A vacancy with 18 nuclei, in a field

An electron spin 1/2 has H = 300 Sᶻ + Σ A S·I (model values, MHz) with 6 × ¹¹B (I = 3/2, A = 20), 6 × ¹⁴N (I = 1, A = 12), 3 × ¹⁴N (I = 1, A = 3) and 3 × ¹¹B (I = 3/2, A = −60). Bound the lowest energy E at M = Sᶻ + Σ Iᶻ = −9, 0 and 7.

Bounds are rounded outwards (lower ones down, upper ones up), and the pieces' minima and the coefficients in Hψ/ψ are rounded down. Gains and percentages come from the printed bounds.

A star of bonds has no sign problem, so by Perron–Frobenius each group's total spin K is maximal in the lowest state, K = (9, 6, 3, 9/2). Give each a piece A S·K + βSᶻ − μm, with m = Sᶻ + Kᶻ. These sum to H − μM if Σβ = 300 + 3μ, and then E ≥ μM + the sum of their minima. Their lower Breit–Rabi levels are −A/4 − μm − ½√(A²(K+½)² + 2Aβm + β²), or AK/2 ± β/2 − μm in the stretched states m = ±(K+½). With μ = 0, β = (175, 103, 22, 0) gives E ≥ −182.641 − 90.019 − 15.951 − 135.000 = −423.611 at every M.

Barta's bound is E ≥ min Hψ/ψ for any ψ > 0, with the off-diagonal elements made negative. View a group as 2K qubits with n up, and take ψ = Π zⁿ. To the diagonal energy, flip-flops add −Σ|A|z(2K − n)/2 with the electron up, and −Σ|A|n/(2z) with it down.

M = −9. The basis state Sᶻ = −1/2, Kᶻ = (5, −6, −3, −9/2) gives E ≤ −(300 + 20×5 − 12×6 − 3×3 + 60×9/2)/2 = −294.5. With μ = −7 the minima are:
  A = 20, β = 207, at m = 3/2: −5 + 10.5 − ½√(190² + 12420 + 207²) ≥ −145.637
  A = 12, β = 125, at m = −7/2: −3 − 24.5 − ½√(78² − 10500 + 125²) ≥ −80.437
  A = 3, β = 5, at m = −7/2 (stretched): 4.5 − 2.5 − 24.5 ≥ −22.500
  A = −60, β = −58, at m = −5 (stretched): −135 + 29 − 35 ≥ −141.000
So E ≥ −145.637 − 80.437 − 22.500 − 141.000 + 63 = −326.574. With z = (1.38, 0.533, 0.0952, 1), Hψ/ψ is at least:
  electron up, Σn = 13: −403.133 + 23.8n₁ + 9.198n₂ + 1.642n₃, least at (0, 0, 4, 9): −396.565
  electron down, Σn = 14: −154.5 − 17.247n₁ − 17.258n₂ − 17.257n₃, least at (0, 12, 2, 0): −396.11
So E ≥ −396.565 by Barta. Diagonalizing 976 states certifies [−323.270, −323.269], with ⟨Kᶻ⟩ ≈ (1.67, −3.40, −2.97, −3.90).

M = 0. The basis state Sᶻ = −1/2, Kᶻ = (9, −1, −3, −9/2) gives E ≤ −(300 + 20×9 − 12×1 − 3×3 + 60×9/2)/2 = −364.5. With μ = −5.2 the minima are:
  A = 20, β = 168, at m = 11/2: −5 + 28.6 − ½√(190² + 36960 + 168²) ≥ −135.526
  A = 12, β = 154, at m = 1/2: −3 + 2.6 − ½√(78² + 1848 + 154²) ≥ −89.350
  A = 3, β = 7.4, at m = −5/2: −0.75 − 13 − ½√(10.5² − 111 + 7.4²) ≥ −17.425
  A = −60, β = −45, at m = −5 (stretched): −135 + 22.5 − 26 ≥ −138.500
So E ≥ −135.526 − 89.350 − 17.425 − 138.500 = −380.801. With z = (1.9, 1.9, 1, 1), Hψ/ψ is at least:
  electron up, Σn = 22: −603.3 + 29n₁ + 17.4n₂ + 3n₃, least at (0, 7, 6, 9): −463.5
  electron down, Σn = 23: −154.5 − 15.264n₁ − 9.158n₂ − 3n₃, least at (18, 5, 0, 0): −475.042
So E ≥ −475.042 by Barta. Diagonalizing 1710 states certifies [−377.564, −377.563], with ⟨Kᶻ⟩ ≈ (6.69, 0.94, −2.96, −4.21).

M = 7. The basis state Sᶻ = −1/2, Kᶻ = (9, 6, −3, −9/2) gives E ≤ −(300 + 20×9 + 12×6 − 3×3 + 60×9/2)/2 = −406.5. With μ = −3.9 the minima are:
  A = 20, β = 188.3, at m = 17/2: −5 + 33.15 − ½√(190² + 64022 + 188.3²) ≥ −155.956
  A = 12, β = 124, at m = 11/2: −3 + 21.45 − ½√(78² + 16368 + 124²) ≥ −78.798
  A = 3, β = 11, at m = −7/2 (stretched): 4.5 − 5.5 − 13.65 ≥ −14.650
  A = −60, β = −35, at m = −4: 15 − 15.6 − ½√(300² − 16800 + 35²) ≥ −137.005
So E ≥ −155.956 − 78.798 − 14.650 − 137.005 − 27.3 = −413.709. With z = (2.9, 5.5, 1, 1), Hψ/ψ is at least:
  electron up, Σn = 29: −1042.5 + 39n₁ + 39n₂ + 3n₃, least at (14, 0, 6, 9): −478.5
  electron down, Σn = 30: −154.5 − 13.449n₁ − 7.091n₂ − 3n₃, least at (18, 12, 0, 0): −481.674
So E ≥ −481.674 by Barta. Diagonalizing 1230 states certifies [−410.3831, −410.3830], with ⟨Kᶻ⟩ ≈ (8.96, 5.98, −2.99, −4.45).

Each bound's distance from the upper end of E's enclosure, relative to that end's gain below the basis state. The last two bounds optimize a log ψ that is quadratic in the n's:
M | gain | pieces | Barta | quadratic, lower | quadratic, upper
−9 | 28.769 | 11% | 255% | −323.69 (1.5%) | −323.266 (0.010%)
0 | 13.063 | 25% | 746% | −380.86 (25%) | −377.531 (0.24%)
7 | 3.883 | 86% | 1836% | −413.83 (89%) | −410.3779 (0.13%)